Model of an ion on its first red and second blue sidebands with a Kerr term: lowest level of a sector

A doublet (σz = ±1, σ₊ = σ₋† = |↑⟩⟨↓|) couples to an untruncated oscillator a. In units of a's quantum,
H = a†a + 0.5σz + 0.02a†²a² + 0.6(aσ₊ + a†σ₋) + 0.4(a†²σ₊ + a²σ₋).
Enclose the lowest energy E among the states that H connects to |0,↓⟩ (no quanta).

Bounds are rounded outwards (lower ones down, upper ones up). Gaps, misses and percentage errors come from the printed numbers.

aσ₊ annihilates |0,↓⟩, and a†²σ₊ and a†σ₋ alternately generate |0,↓⟩, |2,↑⟩, |3,↓⟩, |5,↑⟩, |6,↓⟩, …. In this chain d(n) = ⟨n|H|n⟩ and β(n) = ⟨n−1|H|n⟩², counting sites from 0.
|3j,↓⟩: d(2j) = 3j − 0.5 + 0.02(3j)(3j−1) = 0.18j² + 2.94j − 0.5, β(2j) = 0.36(3j).
|3j+2,↑⟩: d(2j+1) = (3j+2) + 0.5 + 0.02(3j+2)(3j+1) = 0.18j² + 3.18j + 2.54, β(2j+1) = 0.16(3j+2)(3j+1).
Thus d = −0.5, 2.54, 2.62, 5.9, 6.1, 9.62, 9.94, 13.7, … and β = 0, 0.32, 1.08, 3.2, 2.16, 8.96, 3.24, 17.6, ….

For any weight q > 0, a link can lower the energy by at most qψ(n)² + (β/q)ψ(n−1)², by a completed square. So H ≥ diag R, with R(n) = d(n) − q(n) − β(n+1)/q(n+1) and q(0) = 0. The weights q(2j) = 0.3(3j) and q(2j+1) = 3j+2 give
R(2j) = 0.18j² + 2.94j − 0.5 − 0.3(3j) − 0.16(3j+1) = 0.18j² + 1.56j − 0.66,
R(2j+1) = 0.18j² + 3.18j + 2.54 − (3j+2) − 1.2 = 0.18j² + 0.18j − 0.66.
So R = −0.66, −0.66, 1.08, −0.3, 3.18, … and E ≥ R(0) = −0.66.

Now keep sites 0 to 3 exact. For the tail, q(2j) = 0.8(3j) and q(2j+1) = 0.8(3j+2) give
R(2j) = 0.18j² + 2.94j − 0.5 − 0.8(3j) − 0.2(3j+1) = 0.18j² − 0.06j − 0.7,
R(2j+1) = 0.18j² + 3.18j + 2.54 − 0.8(3j+2) − 0.45 = 0.18j² + 0.78j + 0.49.
Beyond site 3, R(n) ≥ R(4) = −0.1 ≥ x = −0.6162, so there the pivots of H − x, eliminated inwards by p(n) = d(n) − x − β(n+1)/p(n+1), are at least q(n). From q(4) = 4.8, rounding down:
p(3): 6.5162 − 2.16/4.8 → 6.0662
p(2): 3.2362 − 3.2/6.0662 → 2.7086
p(1): 3.1562 − 1.08/2.7086 → 2.7574
p(0): 0.1162 − 0.32/2.7574 → 0.0001
All are positive, so E ≥ −0.6162. The state ψ = (50, −10, 4, −1) has Σψ² = 2617 and Σdψ² = −1250 + 254 + 41.92 + 5.9 = −948.18, and the links subtract 2(500√0.32 + 40√1.08 + 4√3.2) ≥ 663.13, so ⟨H⟩ ≤ (−948.18 − 663.13)/2617 ≤ −0.6157.

The coupling lowers the level by S = d(0) − E ≈ 0.116. Each row is a separate certificate, whose pivots keep more digits than the worked ones.
last site kept | lower (pivots) | upper (chain cut there) | gap/S | time
1 | −0.619 | −0.601 | 0.16 | 3 ms
2 | −0.6179 | −0.6134 | 0.039 | 3 ms
3 | −0.61606 | −0.61584 | 0.0019 | 3 ms
4 | −0.616033 | −0.615990 | 3.7e-4 | 3 ms
6 | −0.61601548 | −0.61601526 | 1.9e-6 | 3 ms
7 | −0.6160153858 | −0.6160153814 | 3.8e-8 | 5 ms

The bound −0.66 misses by 38% of S, of which 24% is ⟨R⟩ − R(0) and 76% the dropped squares. Uncertified, ⟨a†a⟩ ≈ 0.101 and ⟨σz⟩ ≈ −0.919.

Second-order perturbation theory about site 0 gives −0.5 − 0.32/3.04 ≈ −0.60526, which is too high by 9.3% of S. Fourth order adds (0.32/3.04²)(0.32/3.04 − 1.08/3.12) ≈ −0.00834, and the sum, −0.61360, is too high by 2.1% of S.

With the couplings scaled by λ, new round weights, and the miss and S taken from each row's upper bound:
λ | bound from the least R | E | its miss/S
0.25 | −0.50800 | [−0.50662, −0.50661] | 21%
0.5 | −0.53200 | [−0.52687, −0.52686] | 19%
1.5 | −0.8600 | [−0.8207, −0.8206] | 12%
2 | −1.980 | [−1.500, −1.499] | 48%
3 | −7.27 | [−6.06, −6.05] | 22%